LiHe₂⁵⁺ as an unsymmetric line: a lower bound from the local energy of a Jastrow function, built term by term from a shortlist

Two electrons move around these fixed nuclei, with positions (x, y, z) in bohr:
  1: charge 3 at (0, 0, 0.052)
  2: charge 2 at (0, 0, 0.752)
  3: charge 2 at (0, 0, −0.928)
E is the ground-state energy. In atomic units, without the constant repulsion between the nuclei, H = −∇²/2 + V, where ∇ acts on the coordinates of both electrons, u is the distance between them, and V is 1/u plus the sum over electrons and nuclei of −(charge)/(distance). Write Δ for ∇².
A variational calculation with many Gaussians gives −17.103, a little above E (computed). The task is to prove a lower bound without a basis set.

Terms that are alike share a coefficient, and are written as sums:
  Σ is over all the nuclei
  Σ_A is over nucleus 1
  Σ_B is over nucleus 2
  Σ_C is over nucleus 3
  Σ_K is over the pair (1, 2), 0.70 apart
  Σ_L is over the pair (1, 3), 0.98 apart
Inside a sum, a is an electron's distance from the first nucleus and b from the second. So |∇a| = 1 and Δa = 2/a, and c = ∇a·∇b is the cosine of the angle between the directions to the two nuclei. Also r² = x² + y² + z². A term for one electron stands for its sum over both.
Terms for both electrons depend on u and, inside a sum, on the electrons' distances a₁ and a₂ from the nucleus, on Hylleraas's coordinates s = a₁ + a₂ and t = a₁ − a₂, and on the scalar product h of their positions measured from it. In those terms p = a₁a₂, and c is instead h/p, the cosine of the angle between the electrons. Then
  |∇s|² = 2, |∇t|² = 2, |∇u|² = 2, |∇h|² = (s² + t²)/2, ∇s·∇t = 0, ∇s·∇u = s(1 − c)/u, ∇s·∇h = sc, ∇t·∇u = t(1 + c)/u, ∇t·∇h = −tc, ∇u·∇h = −u, Δs = 2s/p, Δt = −2t/p, Δu = 4/u, Δh = 0.
They may also use g = Σ(1/(0.1 + a²)), with a subscript for the electron.

The local energy of φ = exp(−S) is
  W = Hφ/φ = V + ΔS/2 − |∇S|²/2.
For any state ψ, integration by parts gives ⟨ψ|H − W|ψ⟩ = ∫|∇ψ − ψ∇φ/φ|²/2 ≥ 0, so E ≥ inf W (Barta's inequality). Here S must be finite inside the region. It may have cusps, but no kink across a surface, which would add a delta function to W. W is concave in the coefficients of S, so optimizing them is a convex problem with one constraint for each configuration, and only a few constraints are active. Adding a multiple of f to S changes W at the rate Δf/2 − ∇S·∇f. It can raise the best bound by at most its coefficient times the sum of these rates, weighted by the active constraints' Lagrange multipliers. Limits are for ε → 0⁺. Where W diverges, the constraint is that its leading coefficient is not negative, and the rates are those of that coefficient. The rates use the printed coefficients. Multipliers and optimized values are only computed. The multipliers add up to 1, apart from those where W diverges, and negligible ones are left out. “Proved” means that W ≥ the bound was verified for all configurations by interval arithmetic on boxes, with 1/r as a coordinate far away, and with each pole bounded through its coefficient. In six dimensions that is costly, so only the last S is proved. To keep it affordable, the optimization holds the coefficient of each pole at a nucleus above 0.036, and that of 1/u above 0.15. The proved bound is rounded down, and the gaps and the final percentage come from the printed energies.

Start with S = α Σ_A(a) + β Σ_B(a) + γ Σ_C(a), a product of orbitals on all the nuclei. W's poles at the nuclei must not be negative, so α ≥ 3, β ≥ 2 and γ ≥ 2. But far away all the ∇a are parallel, so |∇S|² tends to at least 98, and the best bound is only −49. S needs each cusp only near its own nucleus.

The first new term comes from a scan of logarithms and reciprocals of sums over the nuclei, with constants sized from the charges and the variational calculation. Every candidate in turn is added, with all the coefficients roughly optimized, and one is picked by how much of the gap to the computed E it closes, with a penalty for its length. The other candidates shown are sampled afterwards, favouring those that gain, but leaving out any that beat it or nearly tie.

Round 1. About 170 candidates are tried for a term δf, including these:
  f = ln(2 Σ_A(exp(−2.5a)) + Σ_B(exp(−2.5a)) + Σ_C(exp(−2.5a))).
  f = ln(Σ(1/(1 + a²))), for which, with m for the sum, ∇m = Σ((−2a/(1 + a²)²)∇a), Δm = Σ(8a²/(1 + a²)³ − 6/(1 + a²)²) and Δf = Δm/m − |∇m|²/m².
  f = ln(Σ_A(exp(−1.5a)) + Σ_B(exp(−1.5a)) + 0.5 Σ_C(exp(−1.5a))).
  f = ln(1.5 Σ_A(exp(−6a)) + Σ_B(exp(−6a)) + Σ_C(exp(−6a))).
  f = ln(Σ(exp(−6a))), for which, with m for the sum, ∇m = Σ((−6 exp(−6a))∇a), Δm = Σ((36 − 12/a) exp(−6a)) and Δf = Δm/m − |∇m|²/m².
With all the coefficients optimized again:
  f | best δ | bound
  ln(2 Σ_A(exp(−2.5a)) + Σ_B(exp(−2.5a)) + Σ_C(exp(−2.5a))) | −0.99 | −18.2
  ln(Σ(1/(1 + a²))) | no gain (meaning under about 1% of what is left to gain)
  ln(Σ_A(exp(−1.5a)) + Σ_B(exp(−1.5a)) + 0.5 Σ_C(exp(−1.5a))) | −2.2 | −18.6
  ln(1.5 Σ_A(exp(−6a)) + Σ_B(exp(−6a)) + Σ_C(exp(−6a))) | −0.27 | −20.4
  ln(Σ(exp(−6a))) | −0.27 | −20.4
Keep ln(2 Σ_A(exp(−2.5a)) + Σ_B(exp(−2.5a)) + Σ_C(exp(−2.5a))), so that S = α Σ_A(a) + β Σ_B(a) + γ Σ_C(a) + δ ln(2 Σ_A(exp(−2.5a)) + Σ_B(exp(−2.5a)) + Σ_C(exp(−2.5a))).
Refined further, the optimum has δ ≈ −0.977, γ ≈ 0.136, β ≈ 0.244 and α ≈ 0.875, and before rounding gives inf W ≈ −18.21 (computed), which leaves a gap of 1.1 to the computed E.
At the optimum, the active constraints are:
  (1) electron 1 at (0.4, 0, −0.18), 0.46 from nucleus 1; electron 2 at (−0.38, 0, 0.35), 0.48 from nucleus 1; u ≈ 0.94: multiplier 1
  (2) electron 1 at (ε, 0, 0.052), on nucleus 1; electron 2 at (0.5, 0, −3.9), 3.0 from nucleus 3; u ≈ 4.0: εW → α − 2.21δ − 3 (to three digits), multiplier 1.6
  (3) electron 1 at (ε, 0, 0.752), on nucleus 2; electron 2 at (0.06, 0, −0.12), 0.18 from nucleus 1; u ≈ 0.87: εW → β − 1.83δ − 2 (to three digits), multiplier 0.54

Later terms often gain nothing until others are there, so a larger search, which is not shown, first makes a shortlist. From about 340 simple terms, sized in the same way, it adds many to S, picking each to reduce the mean square of W's shortfall below a goal near the computed E. It then drops the least useful of them until 10 are left, and repeats the adding and dropping twice more.
The later rounds go back to the S of round 1, and only decide in what order to add these terms, and when to stop. Each optimizes roughly with every unused one, then fully with the three that look best, and keeps the best of those. Their pairs are tried too, and the best pair is kept instead if it does clearly better and none of the three gains much alone. Only then are the pairs shown, without near-ties. A few other terms are drawn at random for comparison. They are never kept, and are left out if they nearly tie with the best of the three, or beat it.

Round 2. The shortlist has 10 candidates for a term ηf, and these look best:
  f = u/(1 + u), Δf = 4/(u(1 + u)) − 8/(1 + u)² + 4u/(1 + u)³.
  f = Σ(1/((0.2 + a₁²)(0.2 + a₂²))).
  f = Σ_A(u²/(2 + s)²), Δf = Σ_A(12/(2 + s)² − 8s(1 − c)/(2 + s)³ − 4su²/(p(2 + s)³) + 12u²/(2 + s)⁴).
Others, for comparison:
  f = ln(1.5 Σ_A(exp(−4a)) + Σ_B(exp(−4a)) + Σ_C(exp(−4a))).
  f = Σ_B(t²/((1 + s)(1 + u))), Δf = Σ_B(4/((1 + s)(1 + u)) − 4t²/(p(1 + s)(1 + u)) − 4t²(2 + c)/(u(1 + s)(1 + u)²) + 4t²/((1 + s)(1 + u)³) − 2st²/(p(1 + s)²(1 + u)) + 2st²(1 − c)/(u(1 + s)²(1 + u)²) + 4t²/((1 + s)³(1 + u))).
  f = g₁g₂.
  f = Σ_L(a/(1 + b)), Δf = Σ_L(2/(a(1 + b)) − 2a/(b(1 + b)²) − 2c/(1 + b)² + 2a/(1 + b)³).
With all the coefficients optimized again:
  f | rates at (1), (2), (3) | weighted sum | best η | bound
  u/(1 + u) | −1.3, 0, 0 | −1.3 | −0.43 | −17.71
  Σ(1/((0.2 + a₁²)(0.2 + a₂²))) | 60, 0, 0 | 60 | 0.0051 | −17.97
  Σ_A(u²/(2 + s)²) | −0.70, −0.15, 0 | −0.94 | −0.57 | −17.90
  ln(1.5 Σ_A(exp(−4a)) + Σ_B(exp(−4a)) + Σ_C(exp(−4a))) | 9.1, −3.8, −3.7 | 1.0 | 0.12 | −18.15
  Σ_B(t²/((1 + s)(1 + u))) | 0.080, 0, −0.61 | −0.25 | no gain
  g₁g₂ | 360, 0, 0 | 360 | 0.00036 | −18.17
  Σ_L(a/(1 + b)) | −0.90, 0.51, 0 | −0.084 | no gain
Keep u/(1 + u), so that S = α Σ_A(a) + β Σ_B(a) + γ Σ_C(a) + δ ln(2 Σ_A(exp(−2.5a)) + Σ_B(exp(−2.5a)) + Σ_C(exp(−2.5a))) + ηu/(1 + u).
Refined further, the optimum has η ≈ −0.425, δ ≈ −0.976, γ ≈ 0.146, β ≈ 0.247 and α ≈ 0.877, and before rounding gives inf W ≈ −17.71 (computed), which leaves a gap of 0.61.
At the optimum, the active constraints are:
  (1) electron 1 at (−0.34, 0, 0.41), 0.48 from nucleus 2; electron 2 at (0.43, 0, −0.26), 0.53 from nucleus 1; u ≈ 1.0: multiplier 0.91
  (2) electron 1 at (0.01, 0, 0.91), 0.16 from nucleus 2; electron 2 at (0.26, 0, −0.23), 0.38 from nucleus 1; u ≈ 1.2: multiplier 0.09
  (3) electron 1 at (ε, 0, 0.052), on nucleus 1; electron 2 at (0.87, 0, −0.09), 0.88 from nucleus 1; u ≈ 0.88: εW → α − 2.21δ − 3 (to three digits), multiplier 1.6
  (4) electron 1 at (0.23, 0, 0.24), 0.30 from nucleus 1; electron 2 at (0.23 + 0.7ε, −0.5ε, 0.24 + 0.4ε), 0.30 from nucleus 1; u → 0: εW → 2.11η + 1.05 (to three digits), multiplier 0.52

Round 3. The shortlist has nine candidates for a term ζf, and these look best:
  f = ln(Σ_A(exp(−3a)) + 0.5 Σ_B(exp(−3a)) + Σ_C(exp(−3a))).
  f = Σ(1/((0.2 + a₁²)(0.2 + a₂²))).
  f = ln(Σ_A(exp(−6a)) + Σ_B(exp(−6a)) + 0.2 Σ_C(exp(−6a))).
Others, for comparison:
  f = ln(Σ_A(exp(−1.5a)) + 10 Σ_B(exp(−1.5a)) + Σ_C(exp(−1.5a))).
  f = Σ_K(b/(0.3 + a)), Δf = Σ_K(2/(b(0.3 + a)) − 2b/(a(0.3 + a)²) − 2c/(0.3 + a)² + 2b/(0.3 + a)³).
  f = Σ(1/(1 + s)), Δf = Σ(4/(1 + s)³ − 2s/(p(1 + s)²)).
With all the coefficients optimized again:
  f | rates at (1), (2), (3), (4) | weighted sum | best ζ | bound
  ln(Σ_A(exp(−3a)) + 0.5 Σ_B(exp(−3a)) + Σ_C(exp(−3a))) | 5.4, −3.5, −2.7, 0 | 0.28 | 0.20 | −17.67
  Σ(1/((0.2 + a₁²)(0.2 + a₂²))) | 49, 22, 0, 0 | 47 | 0.0022 | −17.68
  ln(Σ_A(exp(−6a)) + Σ_B(exp(−6a)) + 0.2 Σ_C(exp(−6a))) | 14, −13, −5.9, 0 | 2.1 | 0.0040 | −17.70
  ln(Σ_A(exp(−1.5a)) + 10 Σ_B(exp(−1.5a)) + Σ_C(exp(−1.5a))) | 0.66, −2.2, −0.32, 0 | −0.11 | no gain
  Σ_K(b/(0.3 + a)) | 3.5, 1.7, −7.8, 0 | −9.1 | −0.0011 | −17.70
  Σ(1/(1 + s)) | 0.80, 0.72, −0.28, 0 | 0.34 | no gain
Keep ln(Σ_A(exp(−3a)) + 0.5 Σ_B(exp(−3a)) + Σ_C(exp(−3a))), so that S = α Σ_A(a) + β Σ_B(a) + γ Σ_C(a) + δ ln(2 Σ_A(exp(−2.5a)) + Σ_B(exp(−2.5a)) + Σ_C(exp(−2.5a))) + ηu/(1 + u) + ζ ln(Σ_A(exp(−3a)) + 0.5 Σ_B(exp(−3a)) + Σ_C(exp(−3a))).
Refined further, the optimum has ζ ≈ 0.188, η ≈ −0.425, δ ≈ −1.23, γ ≈ 0.137, β ≈ 0.226 and α ≈ 0.819, and before rounding gives inf W ≈ −17.67 (computed), which leaves a gap of 0.57.
At the optimum, the active constraints are:
  (1) electron 1 at (−0.32, 0, 0.38), 0.46 from nucleus 1; electron 2 at (0.43, 0, −0.36), 0.60 from nucleus 1; u ≈ 1.1: multiplier 0.538
  (2) electron 1 at (0.14, 0, 0.01), 0.15 from nucleus 1; electron 2 at (0.72, 0, −0.38), 0.84 from nucleus 1; u ≈ 0.70: multiplier 0.33
  (3) electron 1 at (0.06, 0, 0.19), 0.15 from nucleus 1; electron 2 at (0.03, 0, 0.94), 0.19 from nucleus 2; u ≈ 0.75: multiplier 0.13
  (4) electron 1 at (0.13, 0, 0.12), 0.15 from nucleus 1; electron 2 at (0.53, 0, 0.54), 0.57 from nucleus 2; u ≈ 0.58: multiplier 0.002
  (5) electron 1 at (0.23, 0, 0.21), 0.28 from nucleus 1; electron 2 at (0.23 + 0.6ε, −0.8ε, 0.21), 0.28 from nucleus 1; u → 0: εW → 2η + 1 (to three digits), multiplier 0.16

Round 4. The shortlist has eight candidates for a term κf, and these look best:
  f = ln(Σ_A(exp(−6a)) + Σ_B(exp(−6a)) + 0.2 Σ_C(exp(−6a))).
  f = Σ(1/((0.2 + a₁²)(0.2 + a₂²))).
  f = Σ(t²/(1 + u)²), Δf = Σ(4/(1 + u)² − 4t²/(p(1 + u)²) − 8t²(2 + c)/(u(1 + u)³) + 12t²/(1 + u)⁴).
Others, for comparison:
  f = Σ(t²/(0.5 + u)²), Δf = Σ(4/(0.5 + u)² − 4t²/(p(0.5 + u)²) − 8t²(2 + c)/(u(0.5 + u)³) + 12t²/(0.5 + u)⁴).
  f = Σ_K(ab/(0.1 + a + b)), Δf = Σ_K(2a/(b(0.1 + a + b)) + 2b/(a(0.1 + a + b)) + 2c/(0.1 + a + b) − 2a(2 + c)/(0.1 + a + b)² − 2b(2 + c)/(0.1 + a + b)² + 4ab(1 + c)/(0.1 + a + b)³).
  f = ln(Σ_A(exp(−2.5a)) + 0.03 Σ_B(exp(−2.5a)) + Σ_C(exp(−2.5a))).
  f = Σ_B(h²/(2 + s)⁴), Δf = Σ_B((s² + t²)/(2 + s)⁴ − 8h²s/(p(2 + s)⁵) − 16hsc/(2 + s)⁵ + 40h²/(2 + s)⁶).
With all the coefficients optimized again:
  f | rates at (1), (2), (3), (4), (5) | weighted sum | best κ | bound
  ln(Σ_A(exp(−6a)) + Σ_B(exp(−6a)) + 0.2 Σ_C(exp(−6a))) | 16, −7.7, −29, −12, 0 | 2.3 | 0.010 | −17.662
  Σ(1/((0.2 + a₁²)(0.2 + a₂²))) | 44, −2.3, −89, −6.9, 0 | 11 | 0.0023 | −17.661
  Σ(t²/(1 + u)²) | 0.18, −3.3, −3.3, −2.7, 0 | −1.4 | no gain
  Σ(t²/(0.5 + u)²) | 0.78, −7.9, −7.2, −7.4, 0 | −3.1 | no gain
  Σ_K(ab/(0.1 + a + b)) | −0.995, 0.760, 2.00, 0.928, 0 | −0.023 | no gain
  ln(Σ_A(exp(−2.5a)) + 0.03 Σ_B(exp(−2.5a)) + Σ_C(exp(−2.5a))) | 3.0, −3.5, −3.9, −4.5, 0 | −0.057 | no gain
  Σ_B(h²/(2 + s)⁴) | 0.0145, −0.0258, −0.00402, 0.000295, 0 | −0.0012 | no gain
Some pairs, as κf + νg:
  f | g | best κ, ν | bound
  ln(Σ_A(exp(−6a)) + Σ_B(exp(−6a)) + 0.2 Σ_C(exp(−6a))) | Σ(t²/(1 + u)²) | 0.016, −0.042 | −17.62
  Σ(1/((0.2 + a₁²)(0.2 + a₂²))) | ln(Σ_A(exp(−6a)) + Σ_B(exp(−6a)) + 0.2 Σ_C(exp(−6a))) | 0.0021, 0.012 | −17.65
  Σ(1/((0.2 + a₁²)(0.2 + a₂²))) | Σ(t²/(1 + u)²) | 0.0027, −0.091 | −17.61
Keep Σ(1/((0.2 + a₁²)(0.2 + a₂²))) and Σ(t²/(1 + u)²), so that S = α Σ_A(a) + β Σ_B(a) + γ Σ_C(a) + δ ln(2 Σ_A(exp(−2.5a)) + Σ_B(exp(−2.5a)) + Σ_C(exp(−2.5a))) + ηu/(1 + u) + ζ ln(Σ_A(exp(−3a)) + 0.5 Σ_B(exp(−3a)) + Σ_C(exp(−3a))) + κ Σ(1/((0.2 + a₁²)(0.2 + a₂²))) + ν Σ(t²/(1 + u)²).
Refined further, the optimum has ν ≈ −0.0906, κ ≈ 0.00272, ζ ≈ 0.208, η ≈ −0.425, δ ≈ −1.25, γ ≈ 0.127, β ≈ 0.244 and α ≈ 0.828, and before rounding gives inf W ≈ −17.61 (computed), which leaves a gap of 0.51.
At the optimum, the active constraints are:
  (1) electron 1 at (−0.41, 0, 0.34), 0.50 from nucleus 1; electron 2 at (0.53, 0, −0.37), 0.68 from nucleus 1; u ≈ 1.2: multiplier 0.72
  (2) electron 1 at (0.05, 0, −0.07), 0.13 from nucleus 1; electron 2 at (0.29, 0, −0.44), 0.57 from nuclei 1 and 3; u ≈ 0.44: multiplier 0.13
  (3) electron 1 at (0, 0, 0.89), 0.14 from nucleus 2; electron 2 at (0, 0, 0.25), 0.20 from nucleus 1; u ≈ 0.64: multiplier 0.08
  (4) electron 1 at (0.04, 0, 0.18), 0.13 from nucleus 1; electron 2 at (0.13, 0, 0.49), 0.29 from nucleus 2; u ≈ 0.32: multiplier 0.07
  (5) electron 1 at (ε, 0, 0.052), on nucleus 1; electron 2 at (1/ε, 0, −0.1/ε), far away: εW → α − 2.21δ − 2.69ζ − 3 (to three digits), multiplier 0.7
  (6) electron 1 at (0.12, 0, −0.09), 0.19 from nucleus 1; electron 2 at (0.12 + 0.5ε, −0.3ε, −0.09 − 0.8ε), 0.19 from nucleus 1; u → 0: εW → 2.02η + 1.01 (to three digits), multiplier 0.097

Round 5. The shortlist has six candidates for a term τf, and these look best:
  f = Σ_A(t²/(0.5 + u)²), Δf = Σ_A(4/(0.5 + u)² − 4t²/(p(0.5 + u)²) − 8t²(2 + c)/(u(0.5 + u)³) + 12t²/(0.5 + u)⁴).
  f = Σ_A(u²/(2 + s)²).
  f = ln(Σ_A(exp(−6a)) + Σ_B(exp(−6a)) + 0.2 Σ_C(exp(−6a))).
Others, for comparison:
  f = Σ_B(t⁴/(1 + s)⁴), Δf = Σ_B(24t²/(1 + s)⁴ − 8t⁴/(p(1 + s)⁴) − 8st⁴/(p(1 + s)⁵) + 40t⁴/(1 + s)⁶).
  f = Σ(t²/(1 + s + u)), Δf = Σ(4/(1 + s + u) − 4t²/(p(1 + s + u)) − 4t²(2 + c)/(u(1 + s + u)²) − 2st²/(p(1 + s + u)²) + 4st²(1 − c)/(u(1 + s + u)³) + 8t²/(1 + s + u)³).
With all the coefficients optimized again:
  f | rates at (1), (2), (3), (4), (5), (6) | weighted sum | best τ | bound
  Σ_A(t²/(0.5 + u)²) | 0.70, −7.7, −6.4, −6.7, 0, 0 | −1.5 | −0.058 | −17.55
  Σ_A(u²/(2 + s)²) | −0.74, 0.90, 0.54, 1.0, 0, 0 | −0.30 | −0.23 | −17.56
  ln(Σ_A(exp(−6a)) + Σ_B(exp(−6a)) + 0.2 Σ_C(exp(−6a))) | 19, −17, −30, −29, −5.9, 0 | 2.9 | 0.015 | −17.58
  Σ_B(t⁴/(1 + s)⁴) | 0.058, 0.027, 0.21, 0.077, 0, 0 | 0.067 | no gain
  Σ(t²/(1 + s + u)) | 0.64, −0.12, −0.98, 0.48, −1.3, 0 | −0.51 | no gain
Keep Σ_A(t²/(0.5 + u)²), so that S = α Σ_A(a) + β Σ_B(a) + γ Σ_C(a) + δ ln(2 Σ_A(exp(−2.5a)) + Σ_B(exp(−2.5a)) + Σ_C(exp(−2.5a))) + ηu/(1 + u) + ζ ln(Σ_A(exp(−3a)) + 0.5 Σ_B(exp(−3a)) + Σ_C(exp(−3a))) + κ Σ(1/((0.2 + a₁²)(0.2 + a₂²))) + ν Σ(t²/(1 + u)²) + τ Σ_A(t²/(0.5 + u)²).
Refined further, the optimum has τ ≈ −0.0582, ν ≈ 0.0113, κ ≈ 0.00432, ζ ≈ 0.193, η ≈ −0.42, δ ≈ −1.24, γ ≈ 0.136, β ≈ 0.271 and α ≈ 0.808, and before rounding gives inf W ≈ −17.55 (computed), which leaves a gap of 0.45.

Round 6. The shortlist has five candidates for a term ξf, and these look best:
  f = Σ(u³/(0.3 + s)³), Δf = Σ(24u/(0.3 + s)³ − 18su(1 − c)/(0.3 + s)⁴ − 6su³/(p(0.3 + s)⁴) + 24u³/(0.3 + s)⁵).
  f = ln(Σ_A(exp(−6a)) + Σ_B(exp(−6a)) + 0.2 Σ_C(exp(−6a))).
  f = Σ_A(u²/(2 + s)²).
Others, for comparison:
  f = ln(Σ_A(exp(−2.5a)) + 1.5 Σ_B(exp(−2.5a)) + Σ_C(exp(−2.5a))).
  f = ln(0.5 Σ_A(exp(−1.5a)) + Σ_B(exp(−1.5a)) + Σ_C(exp(−1.5a))).
With all the coefficients optimized again:
  f | best ξ | bound
  Σ(u³/(0.3 + s)³) | −0.019 | −17.51
  ln(Σ_A(exp(−6a)) + Σ_B(exp(−6a)) + 0.2 Σ_C(exp(−6a))) | 0.011 | −17.53
  Σ_A(u²/(2 + s)²) | −0.21 | −17.48
  ln(Σ_A(exp(−2.5a)) + 1.5 Σ_B(exp(−2.5a)) + Σ_C(exp(−2.5a))) | −0.054 | −17.54
  ln(0.5 Σ_A(exp(−1.5a)) + Σ_B(exp(−1.5a)) + Σ_C(exp(−1.5a))) | −0.14 | −17.52
Keep Σ_A(u²/(2 + s)²), so that S = α Σ_A(a) + β Σ_B(a) + γ Σ_C(a) + δ ln(2 Σ_A(exp(−2.5a)) + Σ_B(exp(−2.5a)) + Σ_C(exp(−2.5a))) + ηu/(1 + u) + ζ ln(Σ_A(exp(−3a)) + 0.5 Σ_B(exp(−3a)) + Σ_C(exp(−3a))) + κ Σ(1/((0.2 + a₁²)(0.2 + a₂²))) + ν Σ(t²/(1 + u)²) + τ Σ_A(t²/(0.5 + u)²) + ξ Σ_A(u²/(2 + s)²).
Refined further, the optimum has ξ ≈ −0.205, τ ≈ −0.0587, ν ≈ −0.0533, κ ≈ 0.00354, ζ ≈ 0.185, η ≈ −0.417, δ ≈ −1.22, γ ≈ 0.137, β ≈ 0.269 and α ≈ 0.839, and before rounding gives inf W ≈ −17.48 (computed), which leaves a gap of 0.38.

Round 7. The shortlist has four candidates for a term θf, and these look best:
  f = (g₁ − g₂)²/(1 + u).
  f = ln(Σ_A(exp(−6a)) + Σ_B(exp(−6a)) + 0.2 Σ_C(exp(−6a))).
  f = Σ(u³/(0.3 + s)³).
Others, for comparison:
  f = Σ_C(ln(0.2 + a²)), Δf = Σ_C(6/(0.2 + a²) − 4a²/(0.2 + a²)²).
  f = Σ_B(u²/(2 + s)), Δf = Σ_B(12/(2 + s) − 4s(1 − c)/(2 + s)² − 2su²/(p(2 + s)²) + 4u²/(2 + s)³).
  f = Σ_B(u/(0.3 + s)), Δf = Σ_B(4/(u(0.3 + s)) − 2s(1 − c)/(u(0.3 + s)²) − 2su/(p(0.3 + s)²) + 4u/(0.3 + s)³).
  f = ln(Σ_A(exp(−4a)) + 10 Σ_B(exp(−4a)) + Σ_C(exp(−4a))).
With all the coefficients optimized again:
  f | best θ | bound
  (g₁ − g₂)²/(1 + u) | 0.00016 | −17.47
  ln(Σ_A(exp(−6a)) + Σ_B(exp(−6a)) + 0.2 Σ_C(exp(−6a))) | 0.0080 | −17.46
  Σ(u³/(0.3 + s)³) | 0.025 | −17.47
  Σ_C(ln(0.2 + a²)) | no gain
  Σ_B(u²/(2 + s)) | −0.12 | −17.48
  Σ_B(u/(0.3 + s)) | no gain
  ln(Σ_A(exp(−4a)) + 10 Σ_B(exp(−4a)) + Σ_C(exp(−4a))) | no gain
Some pairs, as θf + ωg:
  f | g | best θ, ω | bound
  ln(Σ_A(exp(−6a)) + Σ_B(exp(−6a)) + 0.2 Σ_C(exp(−6a))) | (g₁ − g₂)²/(1 + u) | 0.014, 0.00025 | −17.43
  Σ(u³/(0.3 + s)³) | (g₁ − g₂)²/(1 + u) | 0.040, 0.00024 | −17.45
  ln(Σ_A(exp(−6a)) + Σ_B(exp(−6a)) + 0.2 Σ_C(exp(−6a))) | Σ(u³/(0.3 + s)³) | 0.012, 0.026 | −17.45
Keep ln(Σ_A(exp(−6a)) + Σ_B(exp(−6a)) + 0.2 Σ_C(exp(−6a))) and (g₁ − g₂)²/(1 + u), so that S = α Σ_A(a) + β Σ_B(a) + γ Σ_C(a) + δ ln(2 Σ_A(exp(−2.5a)) + Σ_B(exp(−2.5a)) + Σ_C(exp(−2.5a))) + ηu/(1 + u) + ζ ln(Σ_A(exp(−3a)) + 0.5 Σ_B(exp(−3a)) + Σ_C(exp(−3a))) + κ Σ(1/((0.2 + a₁²)(0.2 + a₂²))) + ν Σ(t²/(1 + u)²) + τ Σ_A(t²/(0.5 + u)²) + ξ Σ_A(u²/(2 + s)²) + θ ln(Σ_A(exp(−6a)) + Σ_B(exp(−6a)) + 0.2 Σ_C(exp(−6a))) + ω(g₁ − g₂)²/(1 + u).
Refined further, the optimum has ω ≈ 0.000252, θ ≈ 0.014, ξ ≈ −0.197, τ ≈ −0.0766, ν ≈ −0.0662, κ ≈ 0.00336, ζ ≈ 0.309, η ≈ −0.418, δ ≈ −1.44, γ ≈ 0.136, β ≈ 0.236 and α ≈ 0.759, and before rounding gives inf W ≈ −17.43 (computed), which leaves a gap of 0.33.

Round 8. The shortlist has two candidates for a term σf:
  f = ln(Σ_A(exp(−6a)) + Σ_B(exp(−6a)) + 0.03 Σ_C(exp(−6a))).
  f = Σ(u³/(0.3 + s)³).
Others, for comparison:
  f = Σ_C(1/(0.2 + a²)), Δf = Σ_C(8a²/(0.2 + a²)³ − 6/(0.2 + a²)²).
  f = Σ(t²u/(0.3 + s)²), Δf = Σ(4t²(2 + c)/(u(0.3 + s)²) + 4u/(0.3 + s)² − 4t²u/(p(0.3 + s)²) + 4st²(c − 1)/(u(0.3 + s)³) − 4st²u/(p(0.3 + s)³) + 12t²u/(0.3 + s)⁴).
With all the coefficients optimized again:
  f | best σ | bound
  ln(Σ_A(exp(−6a)) + Σ_B(exp(−6a)) + 0.03 Σ_C(exp(−6a))) | −0.035 | −17.40
  Σ(u³/(0.3 + s)³) | 0.039 | −17.41
  Σ_C(1/(0.2 + a²)) | 0.021 | −17.42
  Σ(t²u/(0.3 + s)²) | no gain
Keep ln(Σ_A(exp(−6a)) + Σ_B(exp(−6a)) + 0.03 Σ_C(exp(−6a))), so that S = α Σ_A(a) + β Σ_B(a) + γ Σ_C(a) + δ ln(2 Σ_A(exp(−2.5a)) + Σ_B(exp(−2.5a)) + Σ_C(exp(−2.5a))) + ηu/(1 + u) + ζ ln(Σ_A(exp(−3a)) + 0.5 Σ_B(exp(−3a)) + Σ_C(exp(−3a))) + κ Σ(1/((0.2 + a₁²)(0.2 + a₂²))) + ν Σ(t²/(1 + u)²) + τ Σ_A(t²/(0.5 + u)²) + ξ Σ_A(u²/(2 + s)²) + θ ln(Σ_A(exp(−6a)) + Σ_B(exp(−6a)) + 0.2 Σ_C(exp(−6a))) + ω(g₁ − g₂)²/(1 + u) + σ ln(Σ_A(exp(−6a)) + Σ_B(exp(−6a)) + 0.03 Σ_C(exp(−6a))).
Refined further, the optimum has σ ≈ −0.0339, ω ≈ 0.000255, θ ≈ 0.0439, ξ ≈ −0.185, τ ≈ −0.0832, ν ≈ −0.0501, κ ≈ 0.0035, ζ ≈ 0.305, η ≈ −0.417, δ ≈ −1.43, γ ≈ 0.129, β ≈ 0.242 and α ≈ 0.763, and before rounding gives inf W ≈ −17.397 (computed), which leaves a gap of 0.29.

Round 9. The shortlist has one candidate for a term λf:
  f = Σ(u³/(0.3 + s)³).
Others, for comparison:
  f = ln(Σ_A(exp(−3a)) + 1.5 Σ_B(exp(−3a)) + Σ_C(exp(−3a))).
  f = ln(Σ(1/(1 + a²))).
  f = Σ_K(b/(0.3 + a)).
  f = Σ_L(1/(a² + b²)), Δf = Σ_L(−12/(a² + b²)² + 8a²/(a² + b²)³ + 8b²/(a² + b²)³ + 16abc/(a² + b²)³).
With all the coefficients optimized again:
  f | best λ | bound
  Σ(u³/(0.3 + s)³) | 0.033 | −17.375
  ln(Σ_A(exp(−3a)) + 1.5 Σ_B(exp(−3a)) + Σ_C(exp(−3a))) | no gain
  ln(Σ(1/(1 + a²))) | no gain
  Σ_K(b/(0.3 + a)) | −0.0067 | −17.383
  Σ_L(1/(a² + b²)) | 0.0081 | −17.385
Keep Σ(u³/(0.3 + s)³), so that S = α Σ_A(a) + β Σ_B(a) + γ Σ_C(a) + δ ln(2 Σ_A(exp(−2.5a)) + Σ_B(exp(−2.5a)) + Σ_C(exp(−2.5a))) + ηu/(1 + u) + ζ ln(Σ_A(exp(−3a)) + 0.5 Σ_B(exp(−3a)) + Σ_C(exp(−3a))) + κ Σ(1/((0.2 + a₁²)(0.2 + a₂²))) + ν Σ(t²/(1 + u)²) + τ Σ_A(t²/(0.5 + u)²) + ξ Σ_A(u²/(2 + s)²) + θ ln(Σ_A(exp(−6a)) + Σ_B(exp(−6a)) + 0.2 Σ_C(exp(−6a))) + ω(g₁ − g₂)²/(1 + u) + σ ln(Σ_A(exp(−6a)) + Σ_B(exp(−6a)) + 0.03 Σ_C(exp(−6a))) + λ Σ(u³/(0.3 + s)³).
Refined further, the optimum has λ ≈ 0.0332, σ ≈ −0.0341, ω ≈ 0.000245, θ ≈ 0.047, ξ ≈ −0.445, τ ≈ −0.0803, ν ≈ −0.0451, κ ≈ 0.00284, ζ ≈ 0.327, η ≈ −0.418, δ ≈ −1.49, γ ≈ 0.124, β ≈ 0.225 and α ≈ 0.706, and before rounding gives inf W ≈ −17.375 (computed), which leaves a gap of 0.27.

With the coefficients rounded one at a time, optimizing the rest again, and with room left for the interval arithmetic,
  S = 0.72 Σ_A(a) + 0.226 Σ_B(a) + 0.12 Σ_C(a) − 1.482 ln(2 Σ_A(exp(−2.5a)) + Σ_B(exp(−2.5a)) + Σ_C(exp(−2.5a))) − 0.41u/(1 + u) + 0.33 ln(Σ_A(exp(−3a)) + 0.5 Σ_B(exp(−3a)) + Σ_C(exp(−3a))) + 0.0029 Σ(1/((0.2 + a₁²)(0.2 + a₂²))) − 0.05 Σ(t²/(1 + u)²) − 0.073 Σ_A(t²/(0.5 + u)²) − 0.44 Σ_A(u²/(2 + s)²) + 0.042 ln(Σ_A(exp(−6a)) + Σ_B(exp(−6a)) + 0.2 Σ_C(exp(−6a))) + 0.0002(g₁ − g₂)²/(1 + u) − 0.03 ln(Σ_A(exp(−6a)) + Σ_B(exp(−6a)) + 0.03 Σ_C(exp(−6a))) + 0.03 Σ(u³/(0.3 + s)³)
is proved to give E ≥ −17.47. Less room was tried first, but a trial run of the proof failed or looked too costly. Without the electrons' repulsion the energy would be −18.905 (computed), so the bound recovers about 80% of what the repulsion adds.